Effective mass along ∇x from the ground state's density, in an orthorhombic lattice with space group Pba2

In the infinite continuum, H = −∇² + (∇²√ρ)/√ρ has ground state √ρ, where

ρ = 1 − 0.15 C₁ + 0.15 C₂ − 0.6 C₃ + 0.6 C₄
C₁ = cos z
C₂ = sin z
C₃ = cos x cos y cos z
C₄ = sin 2x sin y

The coordinates are the phases of the reciprocal basis vectors, in which ∇² = ∂x² + 1.5∂y² + 2∂z². For small k along ∇x the lowest band is φ|k|². Bound φ = m/m*, which is also a mean-field condensate's superfluid fraction at this density.

Bounds are rounded outwards (lower ones down, upper ones up). Percentages come from the printed numbers.

For periodic u, the state √ρ exp(iκ(x + u)) has energy κ²J, where J = ⟨ρ|∇(x + u)|²⟩ is a mean over the cell. The best u is exact to order κ², so φ = min J. Subdividing the cell proves 0.07 ≤ ρ ≤ 1.93, so φ ≥ 0.07. By Cauchy–Schwarz, any conserved current also gives a lower bound. A uniform one gives φ ≥ 1/⟨1/ρ⟩ ≥ 0.77, and straight streamlines (Leggett) the mean of each line's harmonic mean, φ ≥ 0.83. At fixed x, ρ averages to 1, so no u(x) improves on φ ≤ 1.

Any u has a residual r = ∇·ρ∇(x + u), and correcting it would lower J by exactly ⟨r (−∇·ρ∇)⁻¹ r⟩. Replacing ρ there by its extremes puts the minimum between J − R/0.07 and J − R/1.93, where R = ⟨r (−∇²)⁻¹ r⟩. These 15 waves are needed, with −∇²f = tf:

wave | t | mean square
f₁ = sin x cos y cos z | 4.5 | 1/8
f₂ = cos 2x sin y | 5.5 | 1/4
f₃ = sin x cos y | 2.5 | 1/4
f₄ = sin 2x | 4 | 1/2
f₅ = cos 2x sin y sin z | 7.5 | 1/8
f₆ = cos 2x sin y cos z | 7.5 | 1/8
f₇ = cos x sin 2y cos z | 9 | 1/8
f₈ = sin 2x cos 2y | 10 | 1/4
f₉ = sin x cos y sin 2z | 10.5 | 1/8
f₁₀ = sin x cos y cos 2z | 10.5 | 1/8
f₁₁ = sin 2x cos 2z | 12 | 1/4
f₁₂ = sin 4x | 16 | 1/2
f₁₃ = cos 3x sin 2y cos z | 17 | 1/8
f₁₄ = sin 2x cos 2y cos 2z | 18 | 1/8
f₁₅ = sin 4x cos 2y | 22 | 1/4

∇x·∇C₁ = 0, ∇x·∇C₂ = 0, ∇x·∇C₃ = −f₁ and ∇x·∇C₄ = 2 f₂. So u = 0 has r = 0.6 f₁ + 1.2 f₂ and R = 0.6²×(1/8)/4.5 + 1.2²×(1/4)/5.5 ≈ 0.07545, giving −0.078 ≤ φ ≤ 0.961, which gains nothing from below. Next vary u in f₁ and f₂.

−∇·(C₁∇f₁) = (5/4) f₃ + (13/4) f₁₀
−∇·(C₂∇f₁) = (13/4) f₉
−∇·(C₃∇f₁) = (1/4) f₄ + (5/8) f₈ + (3/4) f₁₁ + (9/8) f₁₄
−∇·(C₄∇f₁) = f₇ − 2 f₁₃
−∇·(C₁∇f₂) = (11/2) f₆
−∇·(C₂∇f₂) = (11/2) f₅
−∇·(C₃∇f₂) = (5/4) f₇ + (9/4) f₁₃
−∇·(C₄∇f₂) = 2 f₁₂ − (11/4) f₁₅

With coefficients c₁ and c₂, J = 1 − 0.15 c₁ − 0.6 c₂ + 0.5625 c₁² + 1.375 c₂². Near its minimum, u = 0.13 f₁ + 0.22 f₂ has J ≈ 0.9246 and
r = 0.015 f₁ − 0.01 f₂ + 0.024375 f₃ + 0.0195 f₄ − 0.1815 f₅ + 0.1815 f₆ + 0.087 f₇ + 0.04875 f₈ − 0.063375 f₉ + 0.063375 f₁₀ + 0.0585 f₁₁ − 0.264 f₁₂ + 0.453 f₁₃ + 0.08775 f₁₄ + 0.363 f₁₅.
Then R ≈ 0.00679 (its largest parts being 32% from f₁₂, 22% from f₁₃ and 22% from f₁₅), so 0.827 ≤ φ ≤ 0.922. The best u has the symmetry of ∇x·∇ρ, and all such waves up to a cutoff give:

symmetrized waves in u | J ≤ | φ ≥ | φ ≤ | width/(1 − φ) | time
8 with t ≤ 5.5 | 0.925 | 0.829 | 0.921 | 109% | 1 ms
18 with t ≤ 10 | 0.924 | 0.841 | 0.921 | 94% | 11 ms
41 with t ≤ 17 | 0.919 | 0.883 | 0.918 | 41% | 12 ms
92 with t ≤ 28.5 | 0.9164 | 0.9069 | 0.9160 | 11% | 15 ms
204 with t ≤ 48.5 | 0.9156 | 0.9130 | 0.9155 | 3.0% | 13 ms
452 with t ≤ 82 | 0.91529 | 0.91486 | 0.91527 | 0.48% | 41 ms

So 1.09257 ≤ m*/m ≤ 1.09307. The table's percentages take 1 − φ as 0.08473. Second order in ρ − 1 gives 1 − 0.07545, which is provably too high, by about 11% of 1 − φ. Along ∇y, φ lies in [0.9560, 0.9562], so that direction is lighter. Along ∇z, φ lies in [0.9530, 0.9532], so that direction is lighter.

Changing the modulation gives:

ρ | second order | certified φ
1 − 0.075 C₁ + 0.075 C₂ − 0.3 C₃ + 0.3 C₄ | 0.9811 | [0.9806, 0.9807]
1 + 0.15 C₂ − 0.6 C₃ + 0.6 C₄ | 0.9245 | [0.9166, 0.9168]
1 − 0.15 C₁ − 0.6 C₃ + 0.6 C₄ | 0.9245 | [0.9161, 0.9164]
1 − 0.15 C₁ + 0.15 C₂ + 0.6 C₄ | 0.9345 | [0.9285, 0.9286]
1 − 0.15 C₁ + 0.15 C₂ − 0.6 C₃ | 0.9900 | [0.9895, 0.9896]